Two equal rooms joined by two doors

The hard box 0 < x < 18, 0 < y < 11 has a thin hard wall at x = 9, open for 0 < y < 1 and 9 < y < 11. Bound the lowest levels of the continuum −∇².

Bounds, including those on the lowest level's shift, are rounded outwards (lower ones down, upper ones up). Gaps and the shift come from the printed numbers.

Without the wall, the first levels are 445π²/39204 = 0.1120 and 202π²/9801 = 0.20341395. With the doors shut, the first is 202π²/9801 = 0.20341395. At energy E, the mode sin qy with q = mπ/11 has κ = √(q² − E), and with unit value at the wall and zero at both ends, its slope drops there by D = 2κ coth 9κ.

Weinstein's method lowers the levels by relaxing ψ = 0 on the wall to the single condition ∫gψ dy = 0. Take g = −3 on (1, 1.25), 8 on (1.25, 8.75) and 12 on (8.75, 9), so that G = ∫g sin qy dy = [−3 cos(q) + 11 cos(5q/4) + 4 cos(35q/4) − 12 cos(9q)]/q. At E = 0.201:

m | κ | D | G | G²/D ≤
1 | 0.34559i | −22.09 | 50.143 | −113.8
2 | 0.35393 | 0.7103 | 3.381 | 16.1
3 | 0.7301 | 1.460 | 3.498 | 8.4
4 | 1.0507 | 2.101 | 4.213 | 8.5
5 | 1.356 | 2.712 | −7.205 | 19.2
6 | 1.654 | 3.308 | 1.734 | 1.0
7 | 1.9483 | 3.897 | −7.287 | 13.7
8 | 2.2404 | 4.481 | −2.285 | 1.2
9 | 2.531 | 5.062 | −2.713 | 1.5
10 | 2.8206 | 5.641 | −4.644 | 3.9

The later terms add at most 10.6, for a total of at most −29.7. A negative total means that the constraint removes the one level below E, so λ₁ ≥ 0.201. From above, let ψ solve −∇²ψ = Eψ in each room. Across the doors it is piecewise linear, with 0 at the ends and 1 at 0.5, 6 at 9.5 and 5 at 10. Its transform is F = [4 sin(q/2) − 2 sin(q) − 12 sin(9q) + 14 sin(19q/2) + 3 sin(10q)]/q². At E = 0.203:

m | κ | D | F | F²D ≤
1 | 0.3484724i | −130.5 | 2.1959 | −629.2
2 | 0.3511 | 0.7047 | −3.804 | 10.2
3 | 0.7288 | 1.458 | 5.411 | 42.7
4 | 1.050 | 2.100 | −5.497 | 63.5
5 | 1.355 | 2.710 | 5.888 | 94.0
6 | 1.6533 | 3.307 | −4.385 | 63.6
7 | 1.948 | 3.896 | 3.837 | 57.4
8 | 2.240 | 4.480 | −1.547 | 10.8
9 | 2.5306 | 5.061 | 0.927 | 4.4
10 | 2.820 | 5.640 | 1.079 | 6.6

The later terms add at most 105.8, for a total of at most −170.2. This has the sign of ∫|∇ψ|² − Eψ², so λ₁ ≤ 0.203. With several functions of each kind the sums become matrices, whose negative eigenvalues count the levels. The first row below starts afresh, with a constant g on each piece of wall and a single hat function in each door, and later rows subdivide these, most finely near the wall's tips. Levels that the first row already fixes to within 0.05% are left out.

functions g, ψ | λ₁ | λ₃ | λ₅ | λ₁'s gap/shift | time
1, 2 | 0.2008 to 0.2030 | 0.356 to 0.447 | 0.554 to 0.568 | 324% | 0.2 s
6, 5 | 0.20226 to 0.20279 | 0.4430 to 0.4458 | 0.5637 to 0.5661 | 78% | 0.2 s
12, 11 | 0.202690 to 0.202747 | 0.4450 to 0.4456 | 0.5656 to 0.5660 | 8.4% | 0.2 s
24, 25 | 0.2027281 to 0.2027358 | 0.4454 to 0.4456 | 0.5658 to 0.5659 | 1.1% | 0.4 s

The shift of λ₁ from the shut room is 0.0006781 to 0.0006859, and the table divides by the first. This shift is also the splitting from the lowest odd state, since that ignores the doors.